Rydberg blockade on a 14-site fragment of the simple cubic lattice, at detuning Δ = 1

Among 14 atoms, the blockaded pairs are 1–2, 1–6, 2–7, 3–4, 3–6, 4–7, 5–6, 6–7, 6–8, 7–9, 8–9, 8–11, 8–13, 9–10, 9–12, 9–14, 11–12, 13–14. No such pair may be doubly excited. In units of half the Rabi frequency, H = −Σ σˣᵢ − Δk on the allowed configurations, where k counts excited atoms and Δ = 1. Bound the lowest energy E₀.

Bounds, including those on Hψ/ψ, ⟨k⟩ and the cliques' levels, are rounded outwards (lower ones down, upper ones up). Widths come from the printed bounds.

Keeping the blockade only inside the cliques {1,2}, {3,4}, {5,6}, {7}, {8}, {9,10}, {11,12}, {13,14} enlarges the space, which can only lower the energy. Each clique is then a superatom whose drive grows as √size, with lowest level −(1 + √(1 + 4×2))/2 = −2 and −(1 + √(1 + 4×1))/2 > −1.619, so E₀ ≥ −6×2 − 2×1.619 = −15.238.

Off-diagonal elements are ≤ 0, so E₀ ≥ min Hψ/ψ for any ψ > 0 (Barta). The N(k) configurations with k excitations leave at most F(k) atoms free to be excited. Take ψ = 1.09ᵏ. Then Hψ/ψ (last column) is lowest for an excited set that leaves the most free:
k | N | such a set | its free atoms | F | −k/1.09 − k − 1.09F ≥
0 | 1 | {} | {1…14} | 14 | −15.26
1 | 14 | {5} | {1,2,3,4,7…14} | 12 | −15
2 | 73 | {1,5} | {3,4,7…14} | 10 | −14.74
3 | 188 | {1,3,5} | {7…14} | 8 | −14.48
4 | 263 | {1,3,5,7} | {8,10…14} | 6 | −14.21
5 | 202 | {1,3,5,7,10} | {8,11,12,13,14} | 5 | −15.04
6 | 80 | {1,3,5,7,10,12} | {8,13,14} | 3 | −14.78
7 | 14 | {1,3,5,7,8,10,12} | {14} | 1 | −14.52
8 | 1 | {1,3,5,7,8,10,12,14} | {} | 0 | −15.34
So this ψ gives E₀ ≥ −15.34. From above, ψ = 1.3ᵏ weights the rows by N×1.69ᵏ ≈ 1, 23.7, 208, 907, 2145, 2785, 1864, 551, 66.5. The unrounded weights give ⟨k⟩ ≥ 4.822, so E₀ ≤ −(1 + 2/1.3)⟨k⟩ ≤ −12.24.

Now let ψ be any function of k. Barta gives E₀ ≥ −14.7 if every ratio r(k) = ψ(k+1)/ψ(k) has F(k)r(k) ≤ 14.7 − k − k/r(k−1). Rounding each down:
  r(0) = 14.7/14 → 1.05
  r(1) = (14.7 − 1 − 1/1.05)/12 → 1.0623
  r(2) = (14.7 − 2 − 2/1.0623)/10 → 1.0817
  r(3) = (14.7 − 3 − 3/1.0817)/8 → 1.1158
  r(4) = (14.7 − 4 − 4/1.1158)/6 → 1.1858
  r(5) = (14.7 − 5 − 5/1.1858)/5 → 1.0966
  r(6) = (14.7 − 6 − 6/1.0966)/3 → 1.0761
  r(7) = (14.7 − 7 − 7/1.0761)/1 → 1.195
and finally 14.7 − 8 − 8/1.195 ≈ 0.0054 ≥ 0. This is a tridiagonal eigenproblem with squared off-diagonals (k+1)F(k) = 14, 24, 30, 32, 30, 30, 21, 8. Rayleigh's upper bound replaces F(k) by its mean (k+1)N(k+1)/N(k), giving 14, 2²×73/14 ≈ 20.9, 3²×188/73 ≈ 23.2, 4²×263/188 ≈ 22.4, 5²×202/263 ≈ 19.2, 6²×80/202 ≈ 14.3, 7²×14/80 ≈ 8.58, 8²×1/14 ≈ 4.57.

Or each excited atom brings its own factor:
atoms | neighbours | factor | true occupation ≈
5, 10 | 5: {6} | 1.26 | 0.72
1, 3, 12, 14 | 1: {2,6} | 1.26 | 0.67
2, 4, 11, 13 | 2: {1,7} | 0.72 | 0.03
7, 8 | 7: {2,4,6,9} | 1.26 | 0.62
6, 9 | 6: {1,3,5,7,8} | 0.72 | 0.001
Of the 836 configurations, none is worse than the first of these three:
  none excited, all free: −8×1.26 − 6×0.72 ≥ −14.400
  {1,3,5,7,8,10,12,14} excited, none free: −8 − 8/1.26 ≥ −14.350
  {2,4,6,9,11,13} excited, none free: −6 − 6/0.72 ≥ −14.334
So E₀ ≥ −14.400, against −15.34 with one factor.

Barta's and Rayleigh's bounds, each optimized separately, with parameters counted after symmetry and widths relative to the 5.1256 that driving provably gains below −8:
  ψ(k), from the two tridiagonal eigenvalues (8 parameters): [−14.6996, −12.2979], 47%
  a factor per excited atom (5 parameters): [−14.3630, −13.1109], 24%
  × a function of k (12 parameters): [−13.9186, −13.1127], 16%
  × a factor per free atom (16 parameters, 0.1 s): [−13.2083, −13.1246], 1.6%
  × second-neighbour pair factors (25 parameters, 0.2 s): [−13.1817, −13.1248], 1.1%
  eigenvector (all 836 configurations): [−13.1257, −13.1256]

Elsewhere ψ(k) gives [−3.15, −2.96] at Δ = −4, [−10.10, −8.42] at Δ = 0, [−20.49, −18.25] at Δ = 2 and [−160.41, −160.22] at Δ = 20. For large Δ the ends approach −8Δ − 8/Δ and −8Δ − 4.57/Δ.